Free energy of the spin-½ XYZ model on the checkerboard lattice at T = 10

The infinite checkerboard lattice has sites A and B in each cell (x,y). The bonds are A–A(1,0), A–B, A–B(1,0), A–B(0,−1), A–B(1,−1), B–B(0,1) and their translates, where a bare letter means cell 0. Each site has Pauli matrices X, Y, Z, and H is the sum of XᵢXⱼ − 2 YᵢYⱼ + 4 ZᵢZⱼ over bonds. Bound f = −T ln tr e^(−H/T) per site.

Bounds are rounded outwards (lower ones down, upper ones up). Gaps and their scale Δ come from the printed numbers, and Δ is rounded up.

Cover the lattice with copies of a tile of N sites. The product of their Gibbs states gives Nf ≤ −T ln tr e^(−H_tile/T) + ⟨cut bonds⟩ (Gibbs–Bogoliubov). For a lower bound, put bonds related by H's symmetries in one class, and divide each coupling in the tile by the share of its class that the tiles keep. H is then the mean of that tiling's symmetric images, and as f is concave in H, Nf is at least the scaled tile's free energy.

The tile 1 = A, 2 = B has these levels.
even number of ↓: on ↑↑, ↓↓, [4, 3; 3, 4] gives 1, 7
odd number of ↓: on ↑↓, ↓↑, [−4, −1; −1, −4] gives −5, −3
The trace is e^(1/2) + e^(3/10) + e^(−1/10) + e^(−7/10) ≈ 4.400, and the cut bonds average zero, so f ≤ −7.4080. It lacks a class of bond, and so gives no lower bound.

The tile 1 = B(0,−1), 2 = A(−1,0), 3 = A, 4 = B, repeated by (2,0) and (1,1), has these levels.
even number of ↓: 6 − 12√3, −8 (×3), −6 (×2), 24, 6 + 12√3
odd number of ↓: −12, −2 (×3), 4 (×3), 6
The trace is e^(1.48) + e^(6/5) + 3e^(4/5) + 2e^(3/5) + 3e^(1/5) + … ≈ 24.411, so f ≤ −7.9875. Scaling 1–2, 1–3, 2–3, 1–4, 2–4, 3–4 by 2 makes the trace e^(2.96) + e^(12/5) + 3e^(8/5) + 2e^(6/5) + 3e^(2/5) + … ≈ 57.90, so f ≥ −10.1468.

These are the bounds from the most compact tiles found, with times that leave out that search.
N | bonds kept | f ≥ | f ≤ | time
2 | 1 of 6 | – | −7.4080 | <0.01 s
4 | 6 of 12 | −10.1468 | −7.9875 | <0.01 s
8 | 14 of 24 | −10.0470 | −8.2129 | 0.05 s
10 | 18 of 30 | −9.8481 | −8.2229 | 0.5 s

Now order the sites by y, then x, then letter. Give each a shield, a few earlier sites, and let h be its bonds to earlier sites. By strong subadditivity, f is at least the mean over sites of ⟨h⟩ − T[S(site and shield) − S(shield)]. Each term alone is at least −T ln λmax(R), where R is e^(−h/T) traced over the site.
A has the earlier neighbours A(−1,0), B(1,−1), B(0,−1), and R has eigenvalues 2.200 (×4), 2.456 (×2), 3.741 (×2). Its shield then grows by B(2,−1), B(−1,0).
B has the earlier neighbours A, A(−1,0), B(0,−1), and R has eigenvalues 2.200 (×4), 2.456 (×2), 3.741 (×2). Its shield then grows by B(−1,0), B(−2,0).
So −5 ln(3.741 × 3.741) gives f ≥ −13.20. The Markov entropy decomposition instead minimizes that mean over density matrices that agree wherever their images under H's symmetries overlap, with shields grown to k sites. Its gap to the best tiling's f ≤ −8.2229 is given relative to Δ = 2.14, the most that the best lower bound lets f lie below −T ln 2.
k | unknown averages | f ≥ | gap/Δ | time
3 | 42 | −9.2463 | 48% | 0.1 s
4 | 198 | −9.0932 | 41% | 0.4 s
5 | 858 | −9.0669 | 39% | 6 s

These are some uncertified averages in the density matrices that attain those bounds, with a dash where none of them holds the sites.
average | k = 3 | k = 4 | k = 5
⟨XX⟩ on A, A(1,0) | −0.007 | −0.010 | −0.012
⟨YY⟩ on A, A(1,0) | 0.283 | 0.257 | 0.242
⟨ZZ⟩ on A, A(1,0) | −0.153 | −0.169 | −0.174
⟨XX⟩ on A, B | −0.003 | −0.011 | −0.013
⟨YY⟩ on A, B | 0.302 | 0.255 | 0.241
⟨ZZ⟩ on A, B | −0.184 | −0.179 | −0.177
⟨ZZ⟩ on A, B(2,−1) | 0.210 | 0.084 | 0.053
⟨ZZ⟩ on A(−1,0), B(2,−1) | – | −0.187 | −0.211
⟨ZZ⟩ on B(1,−1), B(0,−1) | 0.257 | 0.111 | 0.094

With translations as the only lattice symmetry, k = 4 gives −9.1042. For comparison, the high-temperature series −T ln 2 − (63/2)T⁻¹ + 138T⁻² − (423/4)T⁻³ is no bound. It is set beside the bounds on f here.
T | k = 4 ≥ | tiles ≤ | series
40 | −28.440 | −28.154 | −28.429
20 | −15.153 | −14.639 | −15.106
10 | −9.094 | −8.222 | −8.807
5 | −6.907 | −5.427 | −5.092
5/2 | −6.602 | −4.427 | 0.979